Bottom of the lowest band, from local energies, in a rectangular lattice with plane group p2gg

A particle in the infinite continuum has H = −∇² + V, where

V = −2 C₁ − 2.5 C₂
C₁ = cos x cos y
C₂ = sin 2x sin y

The coordinates are the phases bᵢ·r of the cell's reciprocal basis, so ∇² = ∂x² + 0.5∂y², with energies in units of ħ²b₁²/2m. Reciprocal vectors G = (h, j) have integer entries, and |G|² = h² + 0.5j². Bound the least energy E₀, which is measured from V's mean.

Bounds are rounded outwards (lower ones down, upper ones up). Percentages come from the printed numbers.

Term by term V ≥ −(2×1 + 2.5×1) = −4.5, and subdividing the cell proves V ≥ v = −2.91. To improve on E₀ ≥ −2.91, write H = (∇ + ∇S)†·(∇ + ∇S) + ε, with S real and periodic. Here ε = V + ∇²S − |∇S|² is the local energy of exp(−S). The first term is nonnegative and annihilates exp(−S), so min ε ≤ E₀ ≤ max ε (Barta).

Build S from C₁ and C₂. Each symmetrized wave C below has −∇²C = tC, so its coefficient in ∇Cᵢ·∇Cⱼ is that in CᵢCⱼ times (tᵢ + tⱼ − t)/2.

wave | t | size at most
C₁ | 1.5 | 1
C₂ | 4.5 | 1
C₃ = cos 2y | 2 | 1
C₄ = sin x sin 2y | 3 | 1
C₅ = cos 2x | 4 | 1
C₆ = cos 2x cos 2y | 6 | 1
C₇ = sin 3x sin 2y | 11 | 1
C₈ = cos 4x | 16 | 1
C₉ = cos 4x cos 2y | 18 | 1

C₁² = 1/4 + (1/4) C₃ + (1/4) C₅ + (1/4) C₆, so |∇C₁|² = 3/8 + (1/8) C₃ − (1/8) C₅ − (3/8) C₆
C₁C₂ = (1/4) C₄ + (1/4) C₇, so ∇C₁·∇C₂ = (3/8) C₄ − (5/8) C₇
C₂² = 1/4 − (1/4) C₃ − (1/4) C₈ + (1/4) C₉, so |∇C₂|² = 9/8 − (7/8) C₃ + (7/8) C₈ − (9/8) C₉

For S = s₁C₁ + s₂C₂, ε has mean −0.375 s₁² − 1.125 s₂², and its terms include C₁ times −2 − 1.5 s₁ and C₂ times −2.5 − 4.5 s₂.

The coefficients −4/3 and −5/9 would make ∇²S cancel V. Tuned for a term-by-term estimate, S = −0.37 C₁ − 0.47 C₂ gives
ε = −0.29985 − 1.445 C₁ − 0.385 C₂ + 0.176175 C₃ − 0.130425 C₄ + 0.0171125 C₅ + 0.0513375 C₆ + 0.217375 C₇ − 0.1932875 C₈ + 0.2485125 C₉.
The waves add up to at most 2.8643 in size, so E₀ ≥ −3.165, which is no better than v.

Tuned for the true minimum, S = −0.55 C₁ − 0.4 C₂ gives
ε = −0.2934375 − 1.175 C₁ − 0.7 C₂ + 0.1021875 C₃ − 0.165 C₄ + 0.0378125 C₅ + 0.1134375 C₆ + 0.275 C₇ − 0.14 C₈ + 0.18 C₉.
At (0, 0), ε ≈ −1.175, and subdivision proves −1.248 ≤ ε ≤ 1.20 everywhere.

Since min ε is concave in S, it can be maximized numerically, and then proved by subdivision. The listed waves join S in order of their terms' sizes in the last ε above. The shortfall is measured from the upper end of −0.8261 ≤ E₀ ≤ −0.8260, which Ritz's method and a Schur complement give in 441 fully symmetric functions (the ground state is positive, so it has that symmetry).

waves in S | rounded coefficients of C₁, C₂ | E₀ ≥ | relative shortfall | time
C₁ and C₂ | −0.55, −0.41 | −1.248 | 51% | 37 ms
+ C₇, C₉ | −0.76, −0.47 | −1.159 | 40% | 66 ms
+ C₄, C₆, C₈ | −0.89, −0.47 | −0.961 | 16% | 83 ms
+ C₃, C₅ | −0.92, −0.46 | −0.942 | 14% | 0.1 s
+ 9 more from the previous row's ε | −1.1, −0.49 | −0.864 | 4.6% | 0.3 s
+ 18 more from the previous row's ε | −1.1, −0.50 | −0.837 | 1.3% | 1.0 s

Second-order perturbation theory gives −2²×(1/4)/1.5 − 2.5²×(1/4)/4.5 ≈ −1.014, which is provably too low, by about 23% of |E₀|.

Scale V by λ, and compare the first row's bound and relative shortfall with those of the Schur complement on the 6 functions of least t, which lowers λV among the rest to a floor proved afresh for each λ. Barta's bounds use the unrounded coefficients.

λ | E₀ at most | floor of λV | rounded coefficients in S | Barta | Schur
0.25 | −0.062266 | −0.726 | −0.25, −0.13 | −0.1452 (133%) | −0.062284 (0.029%)
1 | −0.8260 | −2.91 | −0.55, −0.41 | −1.248 (51%) | −0.837 (1.3%)
4 | −6.44 | −11.7 | −1.0, −0.98 | −7.57 (18%) | −8.20 (27%)
16 | −35.0 | −46.5 | −2.0, −2.1 | −37.5 (7.1%) | −48.8 (39%)

Barta's bound is the higher only at λ = 4 and 16.